Ground-state bootstrap of coupled anharmonic modes

On the whole of ℝ³, with ħ = 1, H = ½(p_x² + p_y² + p_z²) + V and
  V = 2x² + 0.5x⁴ + 2y² + 0.25y⁴ − 2z² + 0.5z⁴ − 0.1x²z² + 0.25xy² − 0.1xz.
Bound the ground energy E₀ on both sides.

Bounds, including derived ones, are rounded outwards (lower ones down, upper ones up). Widths, growth factors and percentages come from the printed numbers.

The ground state is invariant under y → −y. The partial derivatives of V are
  V_x = 2x³ − 0.2xz² + 0.25y² + 4x − 0.1z
  V_y = y³ + 0.5xy + 4y
  V_z = −0.2x²z + 2z³ − 0.1x − 4z
Stationarity, ⟨[H, O]⟩ = 0, gives
  O = xp_x: ⟨p_x²⟩ = 2⟨x⁴⟩ − 0.2⟨x²z²⟩ + 0.25⟨xy²⟩ + 4⟨x²⟩ − 0.1⟨xz⟩
  O = yp_y: ⟨p_y²⟩ = ⟨y⁴⟩ + 0.5⟨xy²⟩ + 4⟨y²⟩
  O = zp_z: ⟨p_z²⟩ = −0.2⟨x²z²⟩ + 2⟨z⁴⟩ − 0.1⟨xz⟩ − 4⟨z²⟩
  O = p_x: 2⟨x³⟩ − 0.2⟨xz²⟩ + 0.25⟨y²⟩ + 4⟨x⟩ − 0.1⟨z⟩ = 0
  O = p_z: −0.2⟨x²z⟩ + 2⟨z³⟩ − 0.1⟨x⟩ − 4⟨z⟩ = 0
So E₀ = ⟨ε⟩, with ε = 1.5x⁴ − 0.3x²z² + 0.75y⁴ + 1.5z⁴ + 0.625xy² + 4x² − 0.2xz + 4y² − 4z².

Every state has ⟨O†O⟩ ≥ 0, and the ground state also has ⟨O†[H, O]⟩ ≥ 0, as O cannot lower its energy. For O = ∂_x + W, with a polynomial W, these are ⟨P⟩ ≥ 0 and ⟨N⟩ ≥ 0, where
  P = xV_x + W² − W_x, N = ½V_xx − 2WV_x + 0.5|∇W|², and likewise in the other variables.

From below:
  O = ∂_x + 2x + 0.1y²: P₁ = 2x⁴ − 0.2x²z² + 0.01y⁴ + 0.65xy² + 8x² − 0.1xz − 2
  O = ∂_y + 2.1y: P₂ = y⁴ + 0.5xy² + 8.41y² − 2.1
  O = ∂_z + 0.2z: P₃ = −0.2x²z² + 2z⁴ − 0.1xz − 3.96z² − 0.2
  ε − 0.5P₁ − 0.5P₂ − 0.5P₃ = 0.5x⁴ − 0.1x²z² + 0.245y⁴ + 0.5z⁴ + 0.05xy² − 0.1xz − 0.205y² − 2.02z² + 2.15
This equals −0.1 + vᵀGv, where the positive pivots of G's Gaussian elimination show that it is a sum of squares:
  v = (z², y², xz, x², x, 1), G = [0.5, 0, 0, −0.08, 0, −1.01; 0, 0.245, 0, 0, 0.025, −0.1025; 0, 0, 0.06, 0, 0, −0.05; −0.08, 0, 0, 0.5, 0, −0.01; 0, 0.025, 0, 0, 0.02, 0; −1.01, −0.1025, −0.05, −0.01, 0, 2.25], pivots ≈ 0.50, 0.25, 0.060, 0.49, 0.017, 0.059
Hence E₀ ≥ −0.1.

From above:
  O = ∂_x + 2.3x: N₄ = −9.2x⁴ + 0.92x²z² − 1.15xy² − 15.4x² + 0.46xz − 0.1z² + 4.645
  O = ∂_y + 2.2y: N₅ = −4.4y⁴ − 2.2xy² − 16.1y² + 0.25x + 4.42
  O = ∂_z + 1.1z: N₆ = 0.44x²z² − 4.4z⁴ − 0.1x² + 0.22xz + 11.8z² − 1.395
  −ε − 0.247N₄ − 0.24N₅ − 0.343N₆ + 0.004V_x = 0.7724x⁴ − 0.07816x²z² + 0.306y⁴ + 0.0092z⁴ + 0.008x³ + 0.18705xy² − 0.0008xz² − 0.1619x² + 0.01092xz − 0.135y² − 0.0227z² − 0.044x − 0.0004z − 1.72963
This equals −1.82 + vᵀGv:
  v = (z², y², x², z, x, 1), G = [0.0092, 0, −0.03908, 0, −0.0004, −0.012; 0, 0.306, 0, 0, 0.093525, −0.0675; −0.03908, 0, 0.7724, 0, 0.004, −0.11; 0, 0, 0, 0.0013, 0.00546, −0.0002; −0.0004, 0.093525, 0.004, 0.00546, 0.0581, −0.022; −0.012, −0.0675, −0.11, −0.0002, −0.022, 0.09037], pivots ≈ 0.0092, 0.31, 0.61, 0.0013, 0.0066, 0.017
Hence E₀ ≤ 1.82.

Give weight 1 to x, y and z and weight 2 to each momentum. Both conditions, for all O up to a total weight, and stationarity, for products of two such O, form a semidefinite program in the moments. Its least and greatest ⟨H⟩ bound E₀, and its duals are checked exactly. The width between the bounds is relative to the zero-point energy, E₀ − min V ≈ 3.24.

constraints | free moments | lower | upper | width | seconds
⟨V⟩ with position moments only | 21 | −2.0028 | none | — | 0.03
weight 2, without ⟨O†[H, O]⟩ ≥ 0 | 18 | 0.05 | none | — | 0.04
weight 2 (13 operators) | 28 | 0.05 | 1.76 | 0.53 | 0.07
weight 3 (32 operators) | 78 | 1.11 | 1.66 | 0.17 | 0.6
weight 4 (71 operators) | 149 | 1.2300 | 1.40 | 0.052 | 5
weight 5 (140 operators) | 297 | 1.23393 | 1.296 | 0.019 | 85

Trial states give E₀ ≤ 1.2359 (Hartree product) and E₀ ≤ 1.23419 (24 oscillator states a variable).

With constraints left out at weight 3, each bound's distance from the opposite end of the best interval, [1.23393, 1.23419], grows by the factor in brackets:

restriction | lower | upper
no O above weight 2 mixes three variables | 1.11 (×1.0) | 1.66 (×1.0)
⟨O†O⟩ only to weight 2 | 0.05 (×9.5) | 1.76 (×1.2)
no O of weight 3 acts on x | 0.95 (×2.3) | 1.72 (×1.1)
no O of weight 3 acts on y | 1.08 (×1.2) | 1.69 (×1.1)
no O of weight 3 acts on z | 0.13 (×8.9) | 1.66 (×1.0)

The same constraints bound other means. The further columns are uncertified.

mean of | certified at weight 3 | a loose optimum at weight 2, without ⟨O†[H, O]⟩ ≥ 0 | Hartree product state
x | [−0.036, 0.013] | −0.012 | −0.012
z | [−1.2, 1.2] | −0.00017 | −0.014
x² | [0.2203, 0.2264] | 0.25 | 0.22
y² | [0.23081, 0.23181] | 0.24 | 0.23
z² | [0.74, 1.74] | 2.06 | 1.41
x²y² | [0.0509, 0.0544] | 0.060 | 0.052
y²z² | [0.17, 0.41] | 0.50 | 0.33
xz | [0.008, 0.048] | 0.045 | 0.00017
x⁴ | [0.141, 0.152] | 0.062 | 0.14

The variance of y is at least 0.23, so the dipole sum rule makes its polarizability at least 4 × 0.23² ≥ 0.211. A Gaussian with variances 0.22, 0.23 and 0.21, centred at (0.01, 0, 1.2), gives E₀ ≤ 1.393, above the best upper bound by 4.9% of the zero-point energy. The harmonic approximation min V + ½Σω, with min V ≈ −2.003 and ω ≈ 1.90, 2.00, 2.83, gives 1.362, which is provably too high.